Ground-state bootstrap of a loop of three Josephson junctions

Superconducting islands 1 and 2 and the ground, 0, are joined by the junctions 1–0 (area 0.75), 1–2 and 2–0 (two pairs at a time). A junction of the default area, 1, has capacitance C and Josephson energy 4, in units of e²/2C. A further capacitance C joins 2–0. H = 4nᵀc⁻¹n + V, where c is the capacitance matrix in units of C, nⱼ = −i ∂/∂φⱼ counts Cooper pairs, with no cut-off, and
  V = −3 cos φ₁ − 4 cos(φ₁ − φ₂) − 4 cos 2φ₂.
Bound the ground energy E₀ on both sides.

Bounds, including derived ones, are rounded outwards (lower ones down, upper ones up). Gaps and growth factors come from the printed numbers.

Here c = [1.75, −1; −1, 3], so the charging energy is (48n₁² + 32n₁n₂ + 28n₂²)/17. The ground state is invariant under (φ₁, φ₂) → (−φ₁, −φ₂). For an angle θ, write i[H, θ] = 2κm with [θ, m] = i, and V′ = i[m, V]. The stationarity of m sin tθ is the recursion 2κt⟨m cos tθ m⟩ = ⟨V′ sin tθ⟩ − ½κt³⟨cos tθ⟩. For instance, at t = 1:
  θ = φ₁: κ = 48/17, m = (3n₁ + n₂)/3, V′ = (9 sin φ₁ + 8 sin(φ₁ − φ₂) + 8 sin 2φ₂)/3
    ⟨m cos θ m⟩ = (153 − 144⟨cos φ₁⟩ + 136⟨cos φ₂⟩ − 153⟨cos 2φ₁⟩ − 136⟨cos(2φ₁ − φ₂)⟩ − 136⟨cos(φ₁ + 2φ₂)⟩ + 136⟨cos(φ₁ − 2φ₂)⟩)/576
  θ = φ₁ − φ₂: κ = 44/17, m = (8n₁ − 3n₂)/11, V′ = (24 sin φ₁ + 44 sin(φ₁ − φ₂) − 24 sin 2φ₂)/11
    ⟨m cos θ m⟩ = (187 + 102⟨cos φ₂⟩ + 102⟨cos(φ₁ + φ₂)⟩ − 121⟨cos(φ₁ − φ₂)⟩ − 102⟨cos(2φ₁ − φ₂)⟩ − 187⟨cos(2φ₁ − 2φ₂)⟩ − 102⟨cos(φ₁ − 3φ₂)⟩)/484
  θ = 2φ₂: κ = 112/17, m = (4n₁ + 7n₂)/14, V′ = (6 sin φ₁ − 6 sin(φ₁ − φ₂) + 28 sin 2φ₂)/7
    ⟨m cos θ m⟩ = (238 + 51⟨cos(φ₁ + φ₂)⟩ − 392⟨cos 2φ₂⟩ − 51⟨cos(φ₁ + 2φ₂)⟩ + 51⟨cos(φ₁ − 2φ₂)⟩ − 51⟨cos(φ₁ − 3φ₂)⟩ − 238⟨cos 4φ₂⟩)/1568

For a real periodic F, H is the local energy ε = (H exp F)/exp F plus a positive form in the operators ∂ⱼ − ∂ⱼF. Take
  F = 0.5 cos φ₁ + 0.6 cos(φ₁ − φ₂) + 0.4 cos 2φ₂
  ∂₁F = −0.5 sin φ₁ − 0.6 sin(φ₁ − φ₂)
  ∂₂F = 0.6 sin(φ₁ − φ₂) − 0.8 sin 2φ₂
  ε = (−572 − 675 cos φ₁ − 240 cos φ₂ + 150 cos 2φ₁ − 144 cos(φ₁ + φ₂) − 1040 cos(φ₁ − φ₂) − 580 cos 2φ₂ + 240 cos(2φ₁ − φ₂) + 160 cos(φ₁ + 2φ₂) − 160 cos(φ₁ − 2φ₂) + 198 cos(2φ₁ − 2φ₂) + 144 cos(φ₁ − 3φ₂) + 224 cos 4φ₂)/425
A sum of squares proves ε ≥ −5.93, so E₀ ≥ −5.93. With more harmonics,
  F = 0.59 cos φ₁ + 0.76 cos φ₂ + 0.75 cos(φ₁ − φ₂) + 0.25 cos 2φ₂ − 0.06 cos(2φ₁ − φ₂) − 0.01 cos 4φ₂
  ε = (−163095 − 130500 cos φ₁ − 17600 cos φ₂ + 40860 cos 2φ₁ + 13372 cos(φ₁ + φ₂) − 196712 cos(φ₁ − φ₂) − 156768 cos 2φ₂ − 600 cos(2φ₁ + φ₂) + 24000 cos(2φ₁ − φ₂) + 23600 cos(φ₁ + 2φ₂) + 10600 cos(φ₁ − 2φ₂) + 57456 cos 3φ₂ − 14160 cos(3φ₁ − φ₂) + 62787 cos(2φ₁ − 2φ₂) + 1800 cos(φ₁ + 3φ₂) + 22500 cos(φ₁ − 3φ₂) − 4900 cos 4φ₂ − 17100 cos(3φ₁ − 2φ₂) + 48 cos(2φ₁ + 3φ₂) + 600 cos(2φ₁ − 3φ₂) − 1888 cos(φ₁ + 4φ₂) + 1888 cos(φ₁ − 4φ₂) − 4256 cos 5φ₂ + 1404 cos(4φ₁ − 2φ₂) − 1800 cos(φ₁ − 5φ₂) − 2800 cos 6φ₂ − 48 cos(2φ₁ − 5φ₂) + 112 cos 8φ₂)/85000
Now ε ≥ −5.36, so E₀ ≥ −5.36.

At level L, an operator O combines products of up to L of V's exponentials, and of up to L − 1 with one nⱼ. Every state has ⟨O†O⟩ ≥ 0, and the ground state is stationary and has ⟨O†[H, O]⟩ ≥ 0 too. The least and greatest ⟨H⟩ that they allow bound E₀, by exactly checked semidefinite duals. The gap is from the lower bound to the best trial energy, relative to the energy gained from V, −E₀ ≈ 4.98.

L | operators | lower, from ⟨O†O⟩ alone | lower | upper | gap | seconds
1 | 9 | −5.88 | −5.63 | none | 0.13 | 0.07
2 | 39 | −5.001 | −4.9846 | −0.69 | 0.0013 | 0.7
3 | 103 | −4.9822 | −4.978383 | −1.88 | 1.3×10⁻⁵ | 15

Trial states give E₀ ≤ −4.48 (a product state) and E₀ ≤ −4.978319 (all |nⱼ| ≤ 15). With constraints left out at level 2:

restriction | lower | distance from the best trial energy grows by
no exponential multiplies an nⱼ | −5.048 | ×11
only multiples of one term's angle | −5.024 | ×7.3
no new operator uses φ₁ | −5.053 | ×12
no new operator uses φ₁ − φ₂ | −5.058 | ×13
no new operator uses 2φ₂ | −5.031 | ×8.4

The constraints bound other means too. The last two columns are uncertified.

mean of | certified at level 2, with ⟨H⟩ ≤ the trial energy | an optimum of ⟨O†O⟩ ≥ 0 at level 1 | product state
cos φ₁ | [0.745, 0.758] | 0.76 | 0.76
cos(φ₁ − φ₂) | [0.7660, 0.7746] | 0.77 | 0.67
cos 2φ₂ | [0.5615, 0.5710] | 0.60 | 0.59
n₁² | [0.526, 0.545] | 0.41 | 0.46
n₁n₂ | [−0.315, −0.301] | −0.24 | 0 within 10⁻⁴
n₂² | [1.013, 1.051] | 0.71 | 0.94

O = −0.7 sin φ₁ − sin(φ₁ − φ₂) has zero mean, ⟨O[H, O]⟩ ≤ 4.353 and ⟨O²⟩ ≥ 0.801, so E₁ − E₀ ≤ 5.435 (diagonalization gives 3.708). Second-order perturbation theory gives −5.899, which is provably too low. The harmonic approximation min V + ½Σω, with min V ≈ −11 and ω ≈ 5.66, 7.64, gives −4.35, which is provably too high.